Raising a lower bound a few operators at a time: 4 electrons in 4 orbitals of guanidine with its N1–C–N4–H9 dihedral at 80°

Guanidine (CH₅N₃, SMILES NC(N)=N, with its heavy atoms numbered from the left), turned about its C–N4 bond so that the dihedral N1–C–N4–H9 is 80° (from 5°). Bond lengths in Å: C–N4 1.27. We keep 4 electrons in 4 localized RHF/6-31G orbitals, and freeze the other 28. Filled in the mean field: 1 = σ(C–N4), 2 = sp(C) − sp(N4). Empty: 3 = π*(C–N4), 4 = σ*(C–N4).

Let a_p and b_p remove an up and a down electron from orbital p, and E_pq = a_p†a_q + b_p†b_q. Then H = Σ h_pq E_pq + ½ Σ (pq|rs) (E_pq E_rs − δ_qr E_ps) is defined by these rounded integrals, with h_pq = h_qp and (pq|rs) = (qp|rs) = (rs|pq). Any others are set to zero. That can drop small repulsion integrals, apart from their mean field, which we add to h. With that and the rounding, this H is only a model of the active space. Energies are in millihartree.
h11 = −2883, h22 = −2095, h33 = −1437, h44 = −1412, h12 = −17, h13 = 38, h14 = 225, h23 = 137, h24 = −45, h34 = 26
(11|11) = 787, (11|22) = 549, (11|33) = 506, (11|44) = 716, (22|22) = 610, (22|33) = 426, (22|44) = 530, (33|33) = 509, (33|44) = 519, (44|44) = 708
(12|12) = 72, (13|13) = 27, (14|14) = 151, (23|23) = 94, (24|24) = 36, (34|34) = 43
(11|12) = 50, (11|13) = −19, (11|14) = −61, (11|23) = −20, (11|24) = 42, (11|34) = 35, (22|12) = −33, (22|13) = 17, (22|14) = −79, (22|23) = −99, (22|24) = −3, (22|34) = 39, (33|12) = 44, (33|13) = 6, (33|14) = 33, (33|23) = 43, (33|24) = 30, (33|34) = 10, (44|12) = 42, (44|13) = −21, (44|14) = −39, (44|23) = −14, (44|24) = 31, (44|34) = 24
(12|13) = −2, (12|14) = 37, (12|23) = 54, (12|24) = 6, (12|34) = 24, (13|14) = 10, (13|23) = 6, (13|24) = 14, (13|34) = 11, (14|23) = 74, (14|24) = 25, (14|34) = −30, (23|24) = 26, (23|34) = −5, (24|34) = −7

E₀ is the lowest energy of this finite-basis H for 4 electrons with total spin 0. ⟨H⟩ is linear in the moments γ_pq = ⟨E_pq⟩ and Γ(pq|rs) = ⟨E_pq E_rs⟩ − δ_qr γ_ps, the spin-free one- and two-electron reduced density matrices (RDMs). As H is real, we can take the state to be real, with γ_pq = γ_qp and Γ(pq|rs) = Γ(rs|pq) = Γ(qp|sr). Minimizing ⟨H⟩ over all values of the moments that meet a chosen set of necessary conditions is a semidefinite program, and gives a lower bound (the variational 2-RDM method, or bootstrap).

Our operators are the excitations E_pq, the triplet excitations M_pq = √6 b_p†a_q, the singlet pairs S_pq = b_q a_p + b_p a_q, the triplet pairs T_pq = √6 a_q a_p, the hole pairs S† and T†, and c_p = √2 a_p and c†. The square roots only clear fractions. Averaging a state over all directions of its spin leaves γ and Γ unchanged, so we always do so, for trial states too. Then γ and Γ determine the averages of our operators' products. Normal ordering gives
⟨E_pq†E_rs⟩ = δ_pr γ_qs + Γ(qp|rs)
⟨M_pq†M_rs⟩ = 3δ_pr γ_qs − Γ(qp|rs) − 2Γ(qs|rp)
⟨S_pq†S_rs⟩ = Γ(pr|qs) + Γ(ps|qr)
For holes, add 2δ_pq w_rs + 2δ_rs w_pq − δ_ps w_rq − δ_rq w_ps to each Γ(pq|rs), where w = δ − γ.

The N-representability conditions that we impose are:
- Sum rules, two for the number of electrons and one for the total spin: Σ γ_pp = 4, Σ_r Γ(pq|rr) = 3γ_pq and Σ_r Γ(pr|rq) = 0.
- Box bounds: 0 ≤ γ_pp ≤ 2, 0 ≤ Γ(pp|qq) ≤ 4, and any other γ is within ±1 and Γ within ±2.
- ⟨A†A⟩ ≥ 0 for each single operator A above.
- The square O†O has ⟨O†O⟩ ≥ 0 for every real combination O of the operators in a chosen basis, so that their moment matrix ⟨A†B⟩ is positive semidefinite. It has a block for each type of operator, and the constant 1 counts as type E. Complete blocks give the P (S, T), Q (S†, T†) and G (E, M) conditions.

This H is small enough to diagonalize, so we do that first. To make a trial state, we take the main kets of the exact lowest state, and optimize and round their amplitudes. This trial state, which we don't normalize, gives an upper bound. In its kets, pq creates the singlet pair a_p†b_q† + a_q†b_p†, and pp creates a_p†b_p†.
ψ = 500|11 22⟩ − 43|11 33⟩ − 25|22 44⟩ + 17|11 23⟩ − 13|14 23⟩ − 7|11 44⟩ − 6|11 34⟩ − 5|11 24⟩ + 5|12 34⟩ − 5|22 33⟩ + 4|12 44⟩ + 4|14 33⟩ + 3|12 33⟩ − 3|13 22⟩ + 3|33 44⟩
Its energy is U ≈ −6533.098, and its correlation energy, counted from its first ket, is 26. The orbitals hold 1.99, 1.98, 0.02 and 0.01 electrons. By the gap we mean U minus the lower bound, and by a gain or loss a rise or fall of the lower bound. We also solve with complete blocks beforehand, and use that bound and E₀ to judge our progress and decide when to stop.

We start with the operators that come nearest to annihilating ψ, those whose ⟨A†A⟩ in ψ is under 0.3 times its average over all states with this number and spin:
Block E: all but the constant, E11, E22, E31, E32, E41 and E42
Block M: all but M31, M32, M41 and M42
Block S: all but S11, S12 and S22
Block S†: all but S33†, S34† and S44†
Block T: all but T12
Block T†: all but T34†
Block c: c3, c4
Block c†: c1†, c2†
The bound is then −7747.

At each step we look for single operators or small groups that would rule out the current minimizer, and shortlist them, mainly by cheap estimates that use ψ. We try each candidate by solving again, and keep the one that raises the bound most per operator. Those that we show or work through are picked afterwards: the winner, and a sample that favours large gains and violations. Choices are made before rounding, and ties or very near ties are broken arbitrarily. Gains, losses and computed bounds follow from the rounded gaps, so a very small gain or loss shows as zero. Moments, matrix entries, weights and other diagnostics are each rounded from unrounded values, so they can disagree in the last digits, or show as zero when small. Numbers are computed in floating point unless they are called proved. Proved bounds are rounded outwards, and the windows between them come from the printed numbers, as do percentages. By the minimizer we mean the optimal moments, taken near their analytic centre if they aren't unique.

The dual solution is a certificate: it writes ⟨H⟩ as the bound plus nonnegative terms, such as weighted squares. A term's slack is its value in ψ, so the slacks add up to the gap and show where the bound, or ψ, falls short. In a tight certificate, an operator's square can therefore have a large weight only if the operator nearly annihilates ψ. A certificate's split into squares isn't unique, so squares that we quote in different places can come from different splits. In tables, O combines the new operators, and perhaps some already in the basis, so that its square has a negative average at the minimizer.

Step 1. The gap is 1214. We try 28 candidates, and show 10.
Slack in each block or other part of the certificate, leaving out any that rounds to zero: box bounds 1191, single operators 8, E 5, M 3, S 2, S† 2, T 1, T† 1, c 1.
The off-diagonal moments that lower the minimizer's energy most, relative to ψ, are Γ(14|14) = −2 (−0.10 in ψ; coefficient 151 in ⟨H⟩, counting every term with this moment), Γ(14|23) = −2 (−0.12 in ψ; coefficient 148 in ⟨H⟩) and Γ(23|23) = −2 (−0.17 in ψ; coefficient 94 in ⟨H⟩).
add | O | ⟨O†O⟩ | in ψ | gain
1 | E13 − 0.6 | −0.84 | 0.38 | 4
E32 | E13 + E14 + E32 | −6.0 | 1.7 | 585
E41 | E13 + E14 + E41 | −6.0 | 1.8 | 688
M31 | M13 + M14 − M31 | −18 | 5.8 | 354
M32 | M13 + M14 − M32 | −18 | 5.8 | 394
M41 | M13 + M14 − M41 | −18 | 5.4 | 519
M42 | M13 + M14 − M42 | −18 | 5.4 | 510
S12 | S12 + 0.8 S33 + 0.8 S34 | −11 | 1.8 | 239
S33† | S11† + S12† + S33† | −12 | 3.8 | 258
S34† | S34† + 0.8 S11† + 0.8 S12† | −11 | 1.8 | 258
We keep E41, which moves an electron from σ(C–N4) to σ*(C–N4).

Step 2. The gap is 526. We try 23 candidates, and show 9.
Slack by part: box bounds 480, E 38, M 4, S 3, S† 1.
Terms with most slack, taking at most one from each block: 94(2 + Γ(23|23)) has 172; 52(2 + Γ(23|24)) has 103.
Off the diagonal, the energy is lowered most by Γ(23|23) = −2 (−0.17 in ψ; coefficient 94 in ⟨H⟩), Γ(23|24) = −2 (−0.02 in ψ; coefficient 52 in ⟨H⟩), Γ(24|24) = −2 (−0.03 in ψ; coefficient 36 in ⟨H⟩) and Γ(14|23) = −0.57 (−0.12 in ψ; coefficient 148 in ⟨H⟩).
The minimizer has Γ(23|24) = −2 (−0.02 in ψ; coefficient 52 in ⟨H⟩), Γ(24|24) = −2 (−0.03 in ψ; coefficient 36 in ⟨H⟩), Γ(22|22) = 1.83, Γ(33|44) = 0.00, Γ(34|43) = 0.00, Γ(34|44) = 0.00 and Γ(44|44) = 0.00. For O = S22 + S34 + S44,
⟨O†O⟩ = 2Γ(22|22) + [Γ(33|44) + Γ(34|43)] + 2Γ(44|44) + 4Γ(23|24) + 4Γ(24|24) + 4Γ(34|44) = 3.66 + 0.00 + 0.00 − 8.00 − 8.00 + 0.00 = −12.34, against 3.8 in ψ.
Adding S22 would constrain Γ(23|23), Γ(23|24) and Γ(24|24), whose box-bound terms have slack 172 + 103 + 71 = 346. It gains 340.
Other candidates:
add | O | ⟨O†O⟩ | in ψ | gain
E32 | E13 + E24 + E32 | −6.0 | 1.9 | 325
M31 | M13 − 0.6 M31 | −5.1 | 2.1 | 152
M31, M32, M42 | M23 − 0.4 M31 − 0.4 M32 − 0.4 M42 | −12 | 2.4 | 498
M32 | M13 + M24 − M32 | −19 | 5.7 | 355
M42 | M24 − 0.6 M42 | −5.1 | 2.0 | 244
S12 | S33 + 0.8 S12 | −5.2 | 1.3 | 93
S33† | S11† + S12† + S33† | −12 | 3.8 | 243
T12 | T34 + 0.2 T12 | −0.34 | 0.30 | 34
We keep M32, which moves an electron from sp(C) − sp(N4) to π*(C–N4) and flips its spin.

Step 3. The gap is 170.9. We try 17 candidates, and show 7.
Slack by part: box bounds 125, E 34, M 10, S 1, S† 1.
Terms with most slack: 36(2 + Γ(24|24)) has 71; 27(2 + Γ(13|13)) has 53.
Off the diagonal, the energy is lowered most by Γ(24|24) = −2 (−0.03 in ψ; coefficient 36 in ⟨H⟩), Γ(14|23) = −0.54 (−0.12 in ψ; coefficient 148 in ⟨H⟩) and Γ(13|13) = −2 (−0.02 in ψ; coefficient 27 in ⟨H⟩).
The minimizer has Γ(24|24) = −2 (−0.03 in ψ; coefficient 36 in ⟨H⟩), γ22 = 1.88, γ44 = 0.01, Γ(22|44) = 0.01 and Γ(24|42) = −0.01. For O = M24 − 0.6 M42,
⟨O†O⟩ = [3γ44 − 2Γ(22|44) − Γ(24|42)] + 0.36[3γ22 − 2Γ(22|44) − Γ(24|42)] + 3.6Γ(24|24) = 0.02 + 2.03 − 7.20 = −5.15, against 2.0 in ψ.
Adding M42 would constrain Γ(24|24), whose box-bound term has slack 71. It gains 87.2.
Other candidates:
add | O | ⟨O†O⟩ | in ψ | gain
E42 | E24 + 0.6 E42 | −1.7 | 0.68 | 74.5
M31 | M13 − 0.6 M31 | −5.2 | 2.1 | 68.9
S22 | S44 + 0.6 S22 | −3.5 | 1.4 | 71.2
S33† | S11† + 0.6 S33† | −3.5 | 1.4 | 53.7
S44† | S22† + 0.6 S44† | −3.2 | 1.4 | 66.9
T34† | T12† − 0.1 T34† | −0.090 | 0.033 | 10.5
We keep M42, which moves an electron from sp(C) − sp(N4) to σ*(C–N4) and flips its spin.

Step 4. The gap is 83.7. We try 17 candidates, and show 5.
Slack by part: box bounds 54, E 18, M 9, S 1, S† 2.
Off the diagonal, the energy is lowered most by Γ(13|13) = −2 (−0.02 in ψ; coefficient 27 in ⟨H⟩), Γ(14|23) = −0.29 (−0.12 in ψ; coefficient 148 in ⟨H⟩), Γ(14|14) = −0.24 (−0.10 in ψ; coefficient 151 in ⟨H⟩) and Γ(23|23) = −0.28 (−0.17 in ψ; coefficient 94 in ⟨H⟩).
The minimizer has Γ(13|13) = −2 (−0.02 in ψ; coefficient 27 in ⟨H⟩), γ11 = 1.98, γ33 = 0.05 and Γ(13|31) = −0.05. For O = E13 + 0.6 E31,
⟨O†O⟩ = [γ33 + Γ(13|31)] + 0.36[γ11 + Γ(13|31)] + 1.2Γ(13|13) = 0.00 + 0.69 − 2.40 = −1.71, against 0.69 in ψ.
Adding E31 would constrain Γ(13|13), whose box-bound term has slack 53. It gains 51.9.
Other candidates:
add | O | ⟨O†O⟩ | in ψ | gain
M31 | M13 − 0.6 M31 | −5.1 | 2.1 | 56.0
M41 | M14 − 0.1 M41 | −0.077 | 0.016 | 5.4
S11 | S33 + 0.6 S11 | −3.3 | 1.4 | 52.2
S33† | S11† + 0.6 S33† | −3.4 | 1.4 | 52.4
We keep M31, which moves an electron from σ(C–N4) to π*(C–N4) and flips its spin. To see why M24 and M31 go together, note that M24|14 23⟩ = −M31|11 22⟩ and M24|12 34⟩ = M31|11 22⟩. In ψ, |14 23⟩, |12 34⟩ and |11 22⟩ have amplitudes −13, 5 and 500, so they cancel in M24 − 0.036 M31. Its square averages to 0.0030 in ψ, against 0.011 for M24 alone. The new certificate has M31 in the square of M24 + 0.52 M13 + 0.42 M23 − 0.08 M31 + …, with weight 107, and its cross terms with M31 supply all of the coefficient 27 of Γ(13|13) in ⟨H⟩.

If a square averages to −v at the minimizer, forcing it up to zero should raise the bound by about kv²/2, where k is its stiffness. A new operator often gains more than that, since it allows other squares too. One extra solve gives the stiffness of every square: 1/k = gᵀ(∇²Φ)⁻¹g, where g is the gradient of that average with respect to the independent moments, and Φ = −μ Σ log det is the interior-point solver's barrier, summed over the blocks and scalar inequalities, at the central path's point with μ = gap/200. These estimates can be a poor guide, so we leave them out at steps where box bounds account for much of the gap, and out of a step's table, or its set of worked examples, if that has an estimate far above the gap.

Step 5. The gap is 27.74. We try 15 candidates, and show 7.
Off the diagonal, the energy is lowered most by Γ(14|23) = −0.27 (−0.12 in ψ; coefficient 148 in ⟨H⟩), Γ(14|14) = −0.24 (−0.10 in ψ; coefficient 151 in ⟨H⟩) and Γ(23|23) = −0.28 (−0.17 in ψ; coefficient 94 in ⟨H⟩).
The minimizer has Γ(23|23) = −0.28 (−0.17 in ψ; coefficient 94 in ⟨H⟩) and Γ(22|22) = 1.947 (1.971 in ψ). For A = S22†, B = S12† and C = S33†,
⟨A†A⟩ = 4 − 4γ22 + 2Γ(22|22) = 0.0833
⟨A†B⟩ = −2γ12 + 2Γ(12|22) = 0.0120, ⟨B†B⟩ = 2 − γ11 − γ22 + Γ(11|22) + Γ(12|21) = 0.0159
⟨A†C⟩ = 2Γ(23|23) = −0.5613, ⟨B†C⟩ = 2Γ(13|23) = −0.026, ⟨C†C⟩ = 4 − 4γ33 + 2Γ(33|33) = 3.90
So O = A − 0.5B + 0.14C has ⟨O†O⟩ = −0.0018, against 0.014 in ψ.
Adding S33† would give the enlarged matrix the lowest eigenvalue −0.0024, whose eigenvector's square has stiffness 15000, which suggests a gain of 0.04. It gains 0.17.
Other candidates:
add | lowest eigenvector of the enlarged matrix | eigenvalue −v | eigenvector's square in ψ | k | kv²/2 | gain
E32 | 0.7 E14 + 0.6 E23 + 0.2 E32 + 0.2 E41 + … | −0.068 | 0.035 | 4700 | 11 | 15.76
E42 | 0.6 E14 − 0.6 E13 − 0.3 E12 + 0.06 E42 + … | −0.0036 | 0.019 | 22000 | 0.14 | 0.36
M41 | M14 + 0.2 M24 − 0.1 M41 + 0.06 M23 + … | −0.088 | 0.032 | 1100 | 4.3 | 6.09
S11 | S44 + 0.1 S11 − 0.09 S34 − 0.04 S33 + … | −0.053 | 0.020 | 2200 | 3.1 | 4.18
S44† | S11† + 0.1 S12† + 0.1 S44† + 0.04 S24† + … | −0.058 | 0.021 | 2400 | 4.0 | 4.72
T34† | 0.7 T12† + 0.6 T14† − 0.2 T13† − 0.05 T34† + … | −0.0022 | 0.0041 | 7600 | 0.02 | 0.05
We keep E32, which moves an electron from sp(C) − sp(N4) to π*(C–N4). Note that E14|14 23⟩ = 2 E32|11 22⟩ and E14|12 34⟩ = −E32|11 22⟩. In ψ, |14 23⟩, |12 34⟩ and |11 22⟩ have amplitudes −13, 5 and 500, so they cancel in E14 + 0.062 E32. Its square averages to 0.0055 in ψ, against 0.013 for E14 alone. The new certificate has E32 in the square of E14 + 0.3 E23 + 0.28 E24 + 0.07 E32 + …, with weight 513, and its cross terms with E32 supply 72 of the coefficient 148 of Γ(14|23) in ⟨H⟩.

Step 6. The gap is 11.98. We try 17 candidates, and show 6.
Terms with most slack: the square of E14 + 0.2 E23 + 0.17 E33 + 0.13 E24 + … with weight 605 has 5.0; the square of M14 + 0.47 M24 + 0.28 M23 + 0.22 M13 + … with weight 107 has 2.6.
The minimizer has Γ(14|14) = −0.23 (−0.10 in ψ; coefficient 151 in ⟨H⟩), γ11 = 1.98, γ44 = 0.016, Γ(11|44) = 0.016 and Γ(14|41) = 0.01. For O = M14 − 0.1 M41,
⟨O†O⟩ = [3γ44 − 2Γ(11|44) − Γ(14|41)] + 0.01[3γ11 − 2Γ(11|44) − Γ(14|41)] + 0.6Γ(14|14) = 0.006 + 0.059 − 0.138 = −0.073, against 0.016 in ψ.
Adding M41 would give eigenvalue −0.079 and stiffness 1600, so we expect 5.0. It gains 7.34.
Other candidates:
add | eigenvector | −v | in ψ | k | kv²/2 | gain
E22 | 0.8 E23 + 0.4 E24 + 0.3 E14 − 0.03 E22 + … | −0.0020 | 0.0012 | 44000 | 0.09 | 0.26
E31, E42 | 0.7 E24 + 0.7 E13 + 0.3 E23 − 0.1 E43 + … | −0.0081 | 0.0077 | 14000 | 0.46 | 0.99
E42 | 0.8 E24 + 0.4 E13 + 0.3 E23 + 0.06 E42 + … | −0.0052 | 0.0042 | 38000 | 0.51 | 0.82
S11 | S44 + 0.2 S33 + 0.1 S11 + 0.09 S23 + … | −0.054 | 0.023 | 2200 | 3.2 | 4.98
S44† | S11† + 0.2 S22† + 0.1 S44† − 0.08 S23† + … | −0.057 | 0.023 | 2400 | 3.9 | 6.23
We keep M41, which moves an electron from σ(C–N4) to σ*(C–N4) and flips its spin. Note that M14|22 44⟩ = −M41|11 22⟩. These kets have amplitudes −25 and 500 in ψ, so they cancel in M14 − 0.05 M41. Its square averages to 0.0010 in ψ, against 0.016 for M14 alone. The new certificate has M41 in the square of M14 + 0.22 M24 − 0.12 M44 − 0.06 M41 + …, with weight 164, and its cross terms with M41 supply 64 of the coefficient 151 of Γ(14|14) in ⟨H⟩.

Step 7. The gap is 4.64. We try 15 candidates, and show 9.
Terms with most slack: the square of M12 − 0.68 M34 − 0.5 M24 + 0.47 M33 + … with weight 43 has 1.1; the square of E14 + 0.26 E23 + 0.2 E33 + 0.19 E24 + … with weight 533 has 0.7.
The minimizer has Γ(23|23) = −0.196 (−0.170 in ψ; coefficient 94 in ⟨H⟩), Γ(24|24) = −0.075 (−0.03 in ψ; coefficient 36 in ⟨H⟩), Γ(22|22) = 1.97, Γ(33|33) = 0.0194, Γ(34|34) = 0.0034 and Γ(44|44) = 0.009. For O = S33 + 0.5 S44 + 0.12 S22,
⟨O†O⟩ = 2Γ(33|33) + 0.5Γ(44|44) + 0.0288Γ(22|22) + 2Γ(34|34) + 0.48Γ(23|23) + 0.24Γ(24|24) = 0.0388 + 0.0045 + 0.0567 + 0.0068 − 0.0941 − 0.0180 = −0.0053, against 0.0090 in ψ.
Adding S22 would give eigenvalue −0.0063 and stiffness 4400, so we expect 0.09. It gains 0.17.
Other candidates:
add | eigenvector | −v | in ψ | k | kv²/2 | gain
1 | 0.8 E23 + 0.6 E14 + 0.1 E33 − 0.1 + … | −0.0067 | 0.0027 | 16000 | 0.36 | 0.74
E11 | 0.8 E23 + 0.6 E14 + 0.1 E33 − 0.05 E11 + … | −0.0068 | 0.0028 | 15000 | 0.35 | 0.73
E22 | 0.8 E23 + 0.6 E14 + 0.1 E32 − 0.05 E22 + … | −0.0068 | 0.0029 | 15000 | 0.35 | 0.74
S11 | 0.7 S44 + 0.4 S23 + 0.3 S33 + 0.06 S11 + … | −0.0022 | 0.0036 | 9400 | 0.02 | 0.05
S11, S22 | 0.7 S44 + 0.7 S33 − 0.2 S23 + 0.1 S22 + … | −0.024 | 0.0081 | 2400 | 0.69 | 1.15
S33† | 0.7 S22† + 0.5 S11† + 0.3 S23† + 0.1 S33† + … | −0.010 | 0.010 | 5900 | 0.30 | 0.42
S33†, S44† | 0.7 S11† + 0.7 S22† + 0.1 S23† + 0.1 S33† + … | −0.028 | 0.0076 | 3200 | 1.3 | 1.60
T12 | 0.7 T14 − 0.7 T23 + 0.2 T24 + 0.018 T12 + … | −0.0013 | 0.0027 | 39000 | 0.03 | 0.10
We keep S33† and S44†. Note that S11†|22 44⟩ = S44†|11 22⟩. These kets have amplitudes −25 and 500 in ψ, so they cancel in S11† + 0.05 S44†. Its square averages to 0.00043 in ψ, against 0.010 for S11† alone. The new certificate has S44† in the square of S22† + 0.74 S11† − 0.25 S12† + 0.06 S44† + …, with weight 85, and its cross terms with S44† supply 21 of the coefficient 36 of Γ(24|24) in ⟨H⟩.

Step 8. The gap is 3.04. We try 12 candidates, and show 8.
Terms with most slack: the square of M22 + 0.44 M34 − 0.39 M12 − 0.33 M43 + … with weight 45 has 1.1; the square of E14 − 0.44 E12 + 0.31 E24 − 0.23 E43 + … with weight 335 has 0.6; the square of S23 + 0.64 S33 + 0.57 S14 + 0.34 S44 + … with weight 28 has 0.27.
The minimizer has Γ(34|34) = −0.0005 (0.004 in ψ; coefficient 43 in ⟨H⟩), Γ(23|23) = −0.186 (−0.170 in ψ; coefficient 94 in ⟨H⟩), Γ(24|24) = −0.045 (−0.028 in ψ; coefficient 36 in ⟨H⟩), Γ(22|22) = 1.97, Γ(33|33) = 0.0159 and Γ(44|44) = 0.005. For O = S33 + 0.6 S44 + 0.1 S22,
⟨O†O⟩ = 2Γ(33|33) + 0.72Γ(44|44) + 0.02Γ(22|22) + 2.4Γ(34|34) + 0.4Γ(23|23) + 0.24Γ(24|24) = 0.0318 + 0.0036 + 0.0394 − 0.0012 − 0.0744 − 0.0108 = −0.0116, against 0.0079 in ψ.
Adding S22 would give eigenvalue −0.010 and stiffness 7100, so we expect 0.36. It gains 0.36.
Other candidates:
add | eigenvector | −v | in ψ | k | kv²/2 | gain
1 | 0.8 E23 + 0.5 E14 + 0.1 E32 − 0.1 + … | −0.0084 | 0.0035 | 11000 | 0.39 | 0.67
E11 | 0.8 E23 + 0.5 E14 + 0.1 E32 − 0.05 E11 + … | −0.0085 | 0.0036 | 10000 | 0.36 | 0.67
E22 | 0.8 E23 + 0.5 E14 + 0.1 E32 − 0.05 E22 + … | −0.0086 | 0.0037 | 10000 | 0.37 | 0.68
E42 | 0.6 E24 + 0.6 E14 + 0.3 E23 + 0.03 E42 + … | −0.0014 | 0.00073 | 230000 | 0.23 | 0.35
S11 | 0.8 S44 + 0.3 S23 + 0.3 S33 + 0.05 S11 + … | −0.0047 | 0.0033 | 16000 | 0.18 | 0.19
S11, S22 | 0.7 S44 + 0.7 S33 − 0.2 S23 + 0.09 S22 + … | −0.018 | 0.0026 | 5000 | 0.81 | 0.79
S34† | 0.6 S22† + 0.5 S12† + 0.5 S23† + 0.04 S34† + … | −0.00089 | 0.0046 | 86000 | 0.03 | 0.04
We keep E22, which counts the electrons in sp(C) − sp(N4).

Step 9. The gap is 2.363. We try 11 candidates, and show 8.
Slack by part: E 0.75, M 1.10, S 0.10, S† 0.29, T 0.06, T† 0.06.
(a) The minimizer has Γ(23|23) = −0.186 (−0.170 in ψ; coefficient 94 in ⟨H⟩), Γ(11|11) = 1.99, Γ(12|12) = 0.01, Γ(13|13) = −0.036, Γ(22|22) = 1.97 and Γ(33|33) = 0.0157. For O = S33 + 0.1 S22 + 0.02 S11,
⟨O†O⟩ = 2Γ(33|33) + 0.02Γ(22|22) + 0.0008Γ(11|11) + 0.4Γ(23|23) + 0.08Γ(13|13) + 0.008Γ(12|12) = 0.0314 + 0.0394 + 0.0016 − 0.0744 − 0.0029 + 0.0001 = −0.0048, against 0.0020 in ψ.
Adding S11 and S22 would give eigenvalue −0.022 and stiffness 5500, so we expect 1.3. They gain 0.966, and separately they gain 0.292 and 0.397.
(b) The minimizer has Γ(12|12) = 0.0063 (0.0031 in ψ; coefficient 72 in ⟨H⟩). For A = E12, B = E43, C = E21 and D = E42,
⟨A†A⟩ = γ22 + Γ(12|21) = 0.00830
⟨A†B⟩ = Γ(12|34) = −0.01286, ⟨B†B⟩ = γ33 + Γ(34|43) = 0.0244
⟨A†C⟩ = Γ(12|12) = 0.0063, ⟨B†C⟩ = Γ(12|43) = −0.0022, ⟨C†C⟩ = γ11 + Γ(12|21) = 0.022
⟨A†D⟩ = Γ(12|24) = 0.007, ⟨B†D⟩ = γ23 + Γ(24|43) = 0.066, ⟨C†D⟩ = Γ(12|42) = −0.001, ⟨D†D⟩ = γ22 + Γ(24|42) = 1.97
So O = A + 0.6B − 0.2C − 0.02D has ⟨O†O⟩ = −0.00054, against 0.0020 in ψ.
Adding E42 would give eigenvalue −0.0022 and stiffness 240000, so we expect 0.58. It gains 0.550.
Gains from other candidates: the constant → 0.284; E31 → 0.053; S22 → 0.397; S34† → 0.048; T12 → 0.016; T34† → 0.016.
We keep E42, which moves an electron from sp(C) − sp(N4) to σ*(C–N4).

Step 10. The gap is 1.813. We try 10 candidates, and show 7.
Terms with most slack: the square of M22 + 0.89 M34 + 0.6 M33 + 0.45 M44 + … with weight 34 has 0.59; the square of E12 + 0.56 E43 − 0.36 E14 − 0.3 E21 + … with weight 175 has 0.37.
(a) The minimizer has Γ(34|34) = −0.0014 (0.004 in ψ; coefficient 43 in ⟨H⟩), Γ(23|23) = −0.184 (−0.170 in ψ; coefficient 94 in ⟨H⟩), Γ(24|24) = −0.044 (−0.028 in ψ; coefficient 36 in ⟨H⟩), Γ(22|22) = 1.97, Γ(33|33) = 0.0162 and Γ(44|44) = 0.005. For O = S33 + 0.6 S44 + 0.1 S22,
⟨O†O⟩ = 2Γ(33|33) + 0.72Γ(44|44) + 0.02Γ(22|22) + 2.4Γ(34|34) + 0.4Γ(23|23) + 0.24Γ(24|24) = 0.0324 + 0.0036 + 0.0394 − 0.0034 − 0.0736 − 0.0106 = −0.0122, against 0.0079 in ψ.
Adding S22 would give eigenvalue −0.0091 and stiffness 7700, so we expect 0.32. It gains 0.276.
(b) The minimizer has Γ(14|14) = −0.116 (−0.099 in ψ; coefficient 151 in ⟨H⟩), Γ(11|11) = 1.99, Γ(12|12) = 0.01 and Γ(13|13) = −0.037. For O = S44 + 0.9 S33 + 0.1 S11 + 0.1 S22,
⟨O†O⟩ = 2Γ(44|44) + 1.62Γ(33|33) + 0.02Γ(11|11) + 0.02Γ(22|22) + 3.6Γ(34|34) + 0.4Γ(14|14) + 0.4Γ(24|24) + 0.36Γ(13|13) + 0.36Γ(23|23) + 0.04Γ(12|12) = 0.115 (diagonal) − 0.148 (cross terms) = −0.033, against 0.0089 in ψ.
Adding S11 and S22 would give eigenvalue −0.019 and stiffness 5500, so we expect 1.0. They gain 0.850, and separately they gain 0.382 and 0.276.
Gains from other candidates: E11 → 0.124; S11 → 0.382; S34† → 0.028; T12 → 0.037; T34† → 0.037.
We keep S11 and S22. Note that S44|22 44⟩ = S11|11 22⟩. These kets have amplitudes −25 and 500 in ψ, so they cancel in S44 + 0.05 S11. Its square averages to 0.0013 in ψ, against 0.011 for S44 alone. The new certificate has S11 in the square of S44 + 0.47 S33 − 0.13 S34 + 0.06 S11 + …, with weight 72, and its cross terms with S11 supply 7.9 of the coefficient 27 of Γ(13|13) in ⟨H⟩.

With 12 operators added, the bound is −6534.061 and the gap is 0.963. We stop here, because little is left to gain in this way.

To judge what completing one block would gain, we can add up kv²/2 over the negative eigenvectors that it would have at the last minimizer:
block | lowest eigenvalue | Σ kv²/2 | gain
E | −0.0010 | 0.20 | 0.207
S | −0.0010 | 0.041 | 0.049
S† | −0.0018 | 0.080 | 0.102
T | −0.00083 | 0.020 | 0.036
T† | −0.00083 | 0.020 | 0.036
Completing every block, which gives all of P, Q and G, would leave a gap of 0.638. Adding the T1 and T2 conditions as well, ⟨O†O + OO†⟩ ≥ 0 for every cubic O, would leave 0.070.

Call an orbital full if it holds over 1.5 electrons in ψ, empty if under 0.5, and otherwise half-full. This is what the bound loses when a whole class of operators is taken out of the basis, leaving aside the constant and any linear operators:
block | takes electrons from | puts them into | operators | loss
E | full | full | 3 | 2.06
E | empty | full | 4 | 49.1
E | full | empty | 3 | 43.7
E | empty | empty | 4 | 2.90
M | full | full | 4 | 0.146
M | empty | full | 4 | 3.39
M | full | empty | 4 | 3.32
M | empty | empty | 4 | 0.127
S | full, full | – | 2 | 0.850
S | empty, full | – | 4 | 0.013
S | empty, empty | – | 3 | 0.857
S† | – | full, full | 3 | 1.842
S† | – | empty, full | 4 | 0.257
S† | – | empty, empty | 2 | 1.649
T | empty, full | – | 4 | 0.000
T | empty, empty | – | 1 | 0.000
T† | – | full, full | 1 | 0.000
T† | – | empty, full | 4 | 0.000

The sum-of-squares certificate for the conditions that we chose, rounded to rational numbers and verified in exact arithmetic, proves E₀ ≥ −6534.062. These are some of its main squares:
weight | operator | slack
656 | E14 + 0.19 E23 + 0.13 E33 + 0.1 E24 + … | 0.15
158 | E23 + 0.47 E24 + 0.14 E34 + 0.13 E21 + … | 0.12
123 | E12 + 0.67 E43 − 0.51 E34 − 0.33 E21 + … | 0.15
110 | S11† + 0.34 S22† − 0.14 S12† − 0.08 S23† + … | 0.03
72 | S44 + 0.45 S33 − 0.12 S34 + 0.06 S11 + … | 0.05
61 | M14 + 0.65 M23 + 0.35 M24 + 0.18 M13 + … | 0.06
Since E14 puts an electron into the nearly full σ(C–N4), it nearly annihilates ψ, and its square averages to only 0.013 there.

With the trial state, we have proved −6534.062 ≤ E₀ ≤ −6533.098, a window of 0.964, or 3.7% of ψ's correlation energy. Our earlier diagonalization gave E₀ ≈ −6533.168, so the lower bound is off by 0.894 and the upper by 0.070.